The spinless Salpeter equation for a particle of mass 2 in a potential that changes its power

In the continuum in three dimensions (ħ = c = 1), H = √(p² + 4) + V(r), with V = 30r²/(1 + r). Bound the lowest level E for ℓ = 0, 1 and 2. Gaps are relative to the kinetic energy, without the rest mass.

Bounds are rounded outwards (lower ones down, upper ones up). Gaps and other percentages come from the printed numbers.

Two local substitutes for the root give lower bounds. One is Herbst's inequality, which in the sector ℓ is |p| ≥ C/r with C = 2Γ(ℓ/2 + 1)²/Γ(ℓ/2 + ½)². It's applied after √(p² + 4) ≥ s|p| + 2√(1 − s²) for any s in [0, 1]. The other uses that the square root is operator monotone: for any φ(r), 4 + p² ≥ M = 4 + φ′ + (2ℓ + 2)φ/r − φ², so H ≥ V + √M if M ≥ 0. From above, the root lies below each tangent (4 + p² + μ²)/(2μ), which gives a Schrödinger operator, and Ritz's method can take it exactly in momentum space. All bounds are proved in interval arithmetic. Brackets show the gap to the best bound on the other side.

For ℓ = 0, where the kinetic energy is about 2.80 (uncertified):
- With C = 2/π and s = 0.82, V + 0.82C/r ≥ 3.559, with its minimum at r ≈ 0.23, and the mass adds about 1.145, so E ≥ 4.70 (83%).
- φ = 3.5r/(0.25 + r²) gives M = 4 + 10.5/(0.25 + r²) − 19.25r²/(0.25 + r²)² and E ≥ 6.52 (18%), tightest at r ≈ 0.27.
- φ = 4.3r/(0.25 + r²) − 0.82r/√(0.04 + r²) gives M = 4 − 2.46/√(0.04 + r²) − 0.6724r²/(0.04 + r²) + 12.9/(0.25 + r²) + 0.82r²/(0.04 + r²)^(3/2) + 7.052r²/((0.25 + r²)√(0.04 + r²)) − 27.09r²/(0.25 + r²)² and E ≥ 6.57 (16%), tightest at r ≈ 0 and 0.27.
- The best φ solves a Klein–Gordon problem: a validated node count shows 4 + p² ≥ max(6.75 − V, 0)², so E ≥ 6.75 (10%).
- The nonrelativistic tangent μ = 2 adds 2 to the level of p²/4 + V, at most 6.713, so E ≤ 8.72 (70%).
- The tangent μ = 4.9 adds about 2.858 to the level of p²/9.8 + V, at most 4.450, so E ≤ 7.31 (20%).
- The radial function e^(−5.2r) has ⟨V⟩ ≈ 2.292 and ⟨p²⟩ = 27.04, so Jensen's inequality would put its kinetic term below 5.572. Its momentum density, ∝ p²/(p² + 27.04)⁴, gives about 4.958, so E ≤ 7.25 (18%).
- Polynomials of 4, 6 and 8 terms times e^(−8r) give E ≤ 7.0317, 7.0288 and 7.0286 (1.5 s).
So 6.75 ≤ E ≤ 7.0286, a gap of 10%. The last Ritz step gained under 0.1% of that.

For ℓ = 1, where the kinetic energy is about 4.29 (uncertified):
- With C = π/2 and s = 0.93, V + 0.93C/r ≥ 6.882, with its minimum at r ≈ 0.33, and the mass adds about 0.735, so E ≥ 7.61 (46%).
- φ = 5.3r/(0.25 + r²) gives M = 4 + 26.5/(0.25 + r²) − 38.69r²/(0.25 + r²)² and E ≥ 9.06 (13%), tightest at r ≈ 0.40.
- φ = 5.6r/(0.25 + r²) − 0.25r/(0.04 + r²) gives M = 4 − 1.25/(0.04 + r²) + 28/(0.25 + r²) + 0.4375r²/(0.04 + r²)² + 2.8r²/((0.04 + r²)(0.25 + r²)) − 42.56r²/(0.25 + r²)² and E ≥ 9.14 (11%), tightest at r ≈ 0.39.
- The best φ gives E ≥ 9.42 (4.1%).
- The nonrelativistic tangent μ = 2 adds 2 to the level of p²/4 + V, at most 10.775, so E ≤ 12.78 (78%).
- The tangent μ = 6.4 adds about 3.513 to the level of p²/12.8 + V, at most 6.363, so E ≤ 9.88 (11%).
- The radial function r e^(−6.6r) has ⟨V⟩ ≈ 3.431 and ⟨p²⟩ = 43.56, so Jensen's inequality would put its kinetic term below 6.897. Its momentum density, ∝ p⁴/(p² + 43.56)⁶, gives about 6.361, so E ≤ 9.80 (8.9%).
- Polynomials of 4, 6 and 8 terms times r e^(−12r) give E ≤ 9.5988, 9.5981 and 9.5980 (1.6 s).
So 9.42 ≤ E ≤ 9.5980, a gap of 4.1%. The last Ritz step gained under 0.1% of that.

For ℓ = 2, where the kinetic energy is about 5.61 (uncertified):
- With C = 8/π and s = 0.96, V + 0.96C/r ≥ 9.538, with its minimum at r ≈ 0.41, and the mass adds about 0.560, so E ≥ 10.09 (31%).
- φ = 36r e^(−2r) gives M = 4 + 252e^(−2r) − 72r e^(−2r) − 1296r²e^(−4r) and E ≥ 11.25 (10%), tightest at r ≈ 0.46.
- φ = 43r e^(−2r) − 24r e^(−5r) gives M = 4 + 301e^(−2r) − 86r e^(−2r) − 1849r²e^(−4r) − 168e^(−5r) + 120r e^(−5r) + 2064r²e^(−7r) − 576r²e^(−10r) and E ≥ 11.48 (6.4%), tightest at r ≈ 0.48.
- The best φ gives E ≥ 11.72 (2.1%).
- The nonrelativistic tangent μ = 2 adds 2 to the level of p²/4 + V, at most 14.622, so E ≤ 16.63 (88%).
- The tangent μ = 7.7 adds about 4.110 to the level of p²/15.4 + V, at most 7.992, so E ≤ 12.11 (7.0%).
- The radial function r² e^(−8r) has ⟨V⟩ ≈ 4.258 and ⟨p²⟩ = 64, so Jensen's inequality would put its kinetic term below 8.247. Its momentum density, ∝ p⁶/(p² + 64)⁸, gives about 7.750, so E ≤ 12.01 (5.2%).
- Polynomials of 4, 6 and 8 terms times r² e^(−15r) give E ≤ 11.8406, 11.8378 and 11.8375 (1.7 s).
So 11.72 ≤ E ≤ 11.8375, a gap of 2.1%. The last Ritz step gained 0.26% of that.

The step from ℓ = 0 to ℓ = 1 is therefore between 2.39 and 2.85.